Bounds along a uniform stretch of two electrons on charges 5/2 and 1/2

Two electrons move in the continuum around fixed point charges: X(1) and X(2) are a distance R apart. In atomic units Ĥ = h₁ + h₂ + 1/r₁₂ + 1.25/R, with h = −∇²/2 − (5/2)/r_X(1) − (1/2)/r_X(2), and the last term of Ĥ is the Coulomb energy among the centres. The point group is C∞v, of whose rotations about the z axis only multiples of 45° are used to sort the states. Enclose the lowest singlet and triplet at R = 0.8, 1.5 and 3, and the two-electron levels between those sizes.

Bounds are rounded outwards (lower ones down, upper ones up), with a²L rounded down and the tangents' coefficients up. Gaps come from the printed numbers.

Certified lower bounds on the lowest few levels of h are:

R | 1σ | 2σ | 1π | 3σ
0.8 | −3.735 | −1.206 | −1.082 | −1.018
1.5 | −3.462 | −1.212 | −1.023 | −0.960
3 | −3.2921 | −1.0431 | −0.9338 | −0.8980

The electrons' repulsion is positive, so filling those levels gives a lower bound, called bare. Bazley's bound restores part of the repulsion, by the Cauchy–Schwarz inequality 1/r₁₂ ≥ (Q r₁₂ Q)⁻¹ on a set Q of orbital pairs. Correlated Gaussians give the upper bound. If that lies below Bazley's bound ρ on the next level of the same symmetry (or a later one, if several are treated together), their residual, weighted by the inverse kinetic energy, gives a third lower bound (Temple and Lehmann). The lowest singlet has no node and so is totally symmetric, while for other spins the lower bounds are taken over every symmetry and Gaussians are tried in the likeliest. The leading configurations' weights are uncertified. These first tables omit the Coulomb energy among the centres, and give in brackets the gap to the upper bound as a share of the trial function's mean electron repulsion W.

R | lowest singlet found | W | bare | Bazley | ρ | best enclosure
0.8 | ¹Σ⁺ (1σ)² 96% | 1.309 | −7.470 | −6.087 (5.1%) | −4.281 | [−6.0203420, −6.0203316] (0.00079%)
1.5 | ¹Σ⁺ (1σ)² 95% | 1.257 | −6.924 | −5.585 (5.6%) | −4.062 | [−5.5142585, −5.5142481] (0.00083%)
3 | ¹Σ⁺ (1σ)² 95% | 1.256 | −6.5842 | −5.2431 (5.3%) | −3.859 | [−5.17607012, −5.17606617] (0.00031%)

R | lowest triplet found | W | bare | Bazley | ρ | best enclosure
0.8 | ³Σ⁺ 1σ 2σ 79%, 1σ 3σ 12% | 0.507 | −4.941 | −4.354 (1.0%) | −4.272 | [−4.349348, −4.348881] (0.092%)
1.5 | ³Σ⁺ 1σ 2σ 90%, 1σ 5σ 4% | 0.492 | −4.674 | −4.131 (1.2%) | −3.955 | [−4.125148, −4.125027] (0.025%)
3 | ³Σ⁺ 1σ 2σ 87%, 1σ 4σ 6% | 0.390 | −4.3352 | −3.8919 (0.46%) | −3.734 | [−3.8901959, −3.8900992] (0.025%)

R | triplet − singlet with Bazley's bounds | with the best
0.8 | [1.6663316, 1.738119] | [1.6709836, 1.6714610]
1.5 | [1.3832481, 1.459973] | [1.3891001, 1.3892315]
3 | [1.28416617, 1.3530008] | [1.28587027, 1.28597092]

Scaling lengths by R turns R²Ĥ into a kinetic energy plus R times a fixed potential, so for the total energy R²E is concave. At each size a, adding the centres' unrounded energy gives totals L ≤ E ≤ U. Chords of a²L bound R²E from below, and the trial function, of kinetic energy T, gives the tangent a²T + a(U − T)R from above. U is raised by 0.0001, which covers the rounding of T for R ≥ a/2.

a | singlet [L, U] | T | a²L | tangent | halfway to the next size
0.8 | [−4.4579, −4.4577] | 5.1217 | −2.8531 | 3.2779 − 7.6635R | E(1.15) ∈ [−5.07, −4.18]
1.5 | [−4.6810, −4.6808] | 4.8500 | −10.5323 | 10.9125 − 14.2962R | E(2.25) ∈ [−5.3, −4.1]
3 | [−4.7595, −4.7592] | 4.8393 | −42.8355 | 43.5537 − 28.7955R | —

a | triplet [L, U] | T | a²L | tangent | halfway to the next size
0.8 | [−2.7869, −2.7862] | 3.9303 | −1.7837 | 2.5154 − 5.3732R | E(1.15) ∈ [−3.48, −2.78]
1.5 | [−3.2919, −3.2915] | 3.8051 | −7.4068 | 8.5615 − 10.6449R | E(2.25) ∈ [−3.82, −3.06]
3 | [−3.4736, −3.4733] | 3.5337 | −31.2624 | 31.8033 − 21.0210R | —